Do 5pσ and 5fσ cross in LiH³⁺?

An electron in ℝ³ has H = −½Δ − 3/r_A − 1/r_B in atomic units, with A and B fixed R apart. In ξ = (r_A+r_B)/R and η = (r_B−r_A)/R, the level 5pσ has axial angular momentum m = 0, 3 nodes in ξ and one node in η, and 5fσ has m = 0, one node in ξ and 3 nodes in η (the names are those of the united atom). Are their energies E(R) ever equal?

Bounds are rounded outwards (lower ones down, upper ones up). The column "apart by at least" and the percentage come from the printed bounds.

5pσ starts from charge 4's 5p as −8/25 − 0.05120R². 4sσ and 5pσ never cross, so at large R they end at −9/32 (n = 4 on A) and −9/50 (n = 5 on A), 5pσ with parabolic numbers n₁ = 3, n₂ = 1. There it is about −9/50 − 1/R + 5/R².
5fσ starts from charge 4's 5f as −8/25 − 0.002438R². 2sσ, 3pσ, 4dσ and 5fσ never cross, so at large R they end at −9/8 (n = 2 on A), −1/2 (n = 3 on A), −9/32 (n = 4 on A) and −9/50 (n = 5 on A), 5fσ with parabolic numbers n₁ = 1, n₂ = 3. There it is about −9/50 − 1/R − 5/R².
These series put 5pσ lower at small R and 5fσ lower at large R.

With E = −2p²/R², 2r_Ar_B(H−E) is the sum of X = −∂(ξ²−1)∂ + p²(ξ²−1) − 4Rξ on ξ > 1 and Y = −∂(1−η²)∂ + p²(1−η²) − 2Rη on |η| < 1. 5pσ pairs X's fourth eigenvalue α with Y's second β, and 5fσ the second with the fourth. As α + β grows with p and vanishes at the level, a level is above a trial energy exactly when its α + β > 0 there. On Laguerre and Legendre series, X and Y are diagonal plus a sum of squares. Dropping the squares beyond a cut gives exact floors under α and β, and zeroing the coefficients beyond it gives ceilings.
At R = 1.1 and p = 0.445, 5pσ has α ≤ −2.54 and β ≤ 2.44, so α + β ≤ −0.1; 5fσ has α ≥ −11.94 and β ≥ 12.15, so α + β ≥ 0.21. So 5pσ < −2(0.445/1.1)² < 5fσ.
At R = 2 and p = 0.8, 5pσ has α ≥ −2.8 and β ≥ 3.0, so α + β ≥ 0.2; 5fσ has α ≤ −13.0 and β ≤ 12.5, so α + β ≤ −0.5. So 5fσ < −2(0.8/2)² < 5pσ.
Hence they cross between 1.1 and 2. At 2, cuts at N Laguerre and L Legendre terms give:
N | L | 5fσ | 5pσ | apart by at least | time
5 | 5 | [−0.339, −0.331] | [−0.411, −0.313] | overlap | 20 ms
6 | 5 | [−0.339, −0.331] | [−0.365, −0.313] | overlap | 20 ms
7 | 5 | [−0.339, −0.331] | [−0.330, −0.313] | 0.001 | 20 ms
8 | 7 | [−0.3318, −0.3316] | [−0.3139, −0.3138] | 0.0177 | 20 ms

Bisecting [1.1, 2], with cuts that enclose each level to 1/30 of their difference before rounding:
R | 5pσ | 5fσ | lower | N, L (each the larger of the two levels')
1.5 | [−0.3241, −0.3240] | [−0.3261, −0.3260] | 5fσ | 10, 7
1.3 | [−0.3280, −0.3279] | [−0.3245, −0.3244] | 5pσ | 10, 6
1.4 | [−0.32606, −0.32604] | [−0.32519, −0.32518] | 5pσ | 10, 7
1.45 | [−0.32509, −0.32507] | [−0.32561, −0.32560] | 5fσ | 10, 7
1.42 | [−0.32567, −0.32566] | [−0.32536, −0.32535] | 5pσ | 10, 7
1.44 | [−0.32528, −0.32527] | [−0.32552, −0.32551] | 5fσ | 10, 7
1.43 | [−0.325467, −0.325466] | [−0.325435, −0.325433] | 5pσ | 10, 7
1.435 | [−0.32537, −0.32536] | [−0.32548, −0.32547] | 5fσ | 10, 7
1.432 | [−0.325428, −0.325427] | [−0.325451, −0.325450] | 5fσ | 10, 8
A crossing lies in [1.43, 1.432], a range of 0.14%. The product RE falls as R grows, by the virial theorem, so the energy there is between 1.432×(−0.32543)/1.43 ≥ −0.32589 and 1.43×(−0.32546)/1.432 ≤ −0.32500, using long cuts for 5pσ's floor at 1.432 and its ceiling at 1.43.

There, uncertified, 5pσ has kinetic energy 0.297, ⟨ξ⟩ = 3.97 and ⟨η⟩ = −0.19 in its eigenfunctions of X and Y, and 5fσ has 0.337, 5.90 and −0.06, so the slopes differ by 0.040/1.43 ≈ 0.028. Both have m = 0, yet the non-crossing rule fails, because α is a further conserved quantity: about −2.64 for 5pσ and −12.3 for 5fσ.

Since RE falls, on a stretch [x, y] the difference 5pσ − 5fσ is at least (y × 5pσ's floor at y − x × 5fσ's ceiling at x)/y:
on [3.34, 4], (3.34×0.362 − 4×0.284)/4 ≥ 0.0182;
on [2.93, 3.34], (2.93×0.35 − 3.34×0.292)/3.34 ≥ 0.0150;
on [2.64, 2.93], (2.64×0.343 − 2.93×0.298)/2.93 ≥ 0.0110;
on [2.43, 2.64], (2.43×0.338 − 2.64×0.303)/2.64 ≥ 0.00811;
on [2.27, 2.43], (2.27×0.335 − 2.43×0.306)/2.43 ≥ 0.00694;
on [2.14, 2.27], (2.14×0.333 − 2.27×0.309)/2.27 ≥ 0.00492;
on [2.04, 2.14], (2.04×0.332 − 2.14×0.312)/2.14 ≥ 0.00448;
on [2, 2.04], (2×0.331 − 2.04×0.314)/2.04 ≥ 0.0105.
That excludes a crossing from 2 to 4.